Bottom of the lowest band, from local energies, in a centred rectangular lattice with plane group cm

A particle in the infinite continuum has H = −∇² + V, where

V = −2.5 C₁ − 0.8 C₂
C₁ = cos x cos y
C₂ = sin 2y

The coordinates are the phases bᵢ·r of the conventional cell's reciprocal basis, so ∇² = ∂x² + 0.5∂y², with energies in units of ħ²b₁²/2m. Reciprocal vectors G = (h, j) have integer entries with h + j even, and |G|² = h² + 0.5j². Bound the least energy E₀, which is measured from V's mean.

Bounds are rounded outwards (lower ones down, upper ones up). Percentages come from the printed numbers.

Term by term V ≥ −(2.5×1 + 0.8×1) = −3.3, and subdividing the cell proves V ≥ v = −2.88. To improve on E₀ ≥ −2.88, write H = (∇ + ∇S)†·(∇ + ∇S) + ε, with S real and periodic. Here ε = V + ∇²S − |∇S|² is the local energy of exp(−S). The first term is nonnegative and annihilates exp(−S), so min ε ≤ E₀ ≤ max ε (Barta).

Build S from C₁ and C₂. Each symmetrized wave C below has −∇²C = tC, so its coefficient in ∇Cᵢ·∇Cⱼ is that in CᵢCⱼ times (tᵢ + tⱼ − t)/2.

wave | t | size at most
C₁ | 1.5 | 1
C₂ | 2 | 1
C₃ = cos x sin y | 1.5 | 1
C₄ = cos 2y | 2 | 1
C₅ = cos 2x | 4 | 1
C₆ = cos x sin 3y | 5.5 | 1
C₇ = cos 2x cos 2y | 6 | 1
C₈ = cos 4y | 8 | 1

C₁² = 1/4 + (1/4) C₄ + (1/4) C₅ + (1/4) C₇, so |∇C₁|² = 3/8 + (1/8) C₄ − (1/8) C₅ − (3/8) C₇
C₁C₂ = (1/2) C₃ + (1/2) C₆, so ∇C₁·∇C₂ = (1/2) C₃ − (1/2) C₆
C₂² = 1/2 − (1/2) C₈, so |∇C₂|² = 1 + C₈

For S = s₁C₁ + s₂C₂, ε has mean −0.375 s₁² − s₂², and its terms include C₁ times −2.5 − 1.5 s₁ and C₂ times −0.8 − 2 s₂.

The coefficients −5/3 and −0.4 would make ∇²S cancel V. Tuned for a term-by-term estimate, S = −0.5 C₁ − 0.25 C₂ gives
ε = −0.15625 − 1.75 C₁ − 0.3 C₂ − 0.125 C₃ − 0.03125 C₄ + 0.03125 C₅ + 0.125 C₆ + 0.09375 C₇ − 0.0625 C₈.
The waves add up to at most 2.519 in size, so E₀ ≥ −2.68.

Tuned for the true minimum, S = −0.89 C₁ − 0.25 C₂ gives
ε = −0.3595375 − 1.165 C₁ − 0.3 C₂ − 0.2225 C₃ − 0.0990125 C₄ + 0.0990125 C₅ + 0.2225 C₆ + 0.2970375 C₇ − 0.0625 C₈.
At (0, 0), ε ≈ −1.29, and subdivision proves −1.37 ≤ ε ≤ 1.3 everywhere.

Since min ε is concave in S, it can be maximized numerically, and then proved by subdivision. The listed waves join S in order of their terms' sizes in the last ε above. The shortfall is measured from the upper end of −1.0074 ≤ E₀ ≤ −1.0073, which Ritz's method and a Schur complement give in 485 fully symmetric functions (the ground state is positive, so it has that symmetry).

waves in S | rounded coefficients of C₁, C₂ | E₀ ≥ | relative shortfall | time
C₁ and C₂ | −0.90, −0.25 | −1.37 | 36% | 29 ms
+ C₃, C₇ | −1.1, −0.25 | −1.22 | 21% | 30 ms
+ C₄, C₅, C₆, C₈ | −1.2, −0.31 | −1.105 | 9.7% | 32 ms
+ 8 more from the previous row's ε | −1.2, −0.37 | −1.055 | 4.7% | 93 ms
+ 16 more from the previous row's ε | −1.3, −0.39 | −1.030 | 2.3% | 0.5 s

The dual of the first row minimizes the energy over densities subject only to the uncertainty relation ⟨−∇²⟩ ≥ (9/16) ⟨C₁⟩²/⟨3/8 + (1/8) C₄ − (1/8) C₅ − (3/8) C₇⟩ and those for other mixtures of C₁ and C₂. These means are uncertified:

mean of | relaxed density | ground state
C₁ | 0.60 | 0.56
C₂ | 0.49 | 0.36
−∇² | 0.53 | 0.69

Second-order perturbation theory gives −2.5²×(1/4)/1.5 − 0.8²×(1/2)/2 ≈ −1.202, which is provably too low, by about 19% of |E₀|.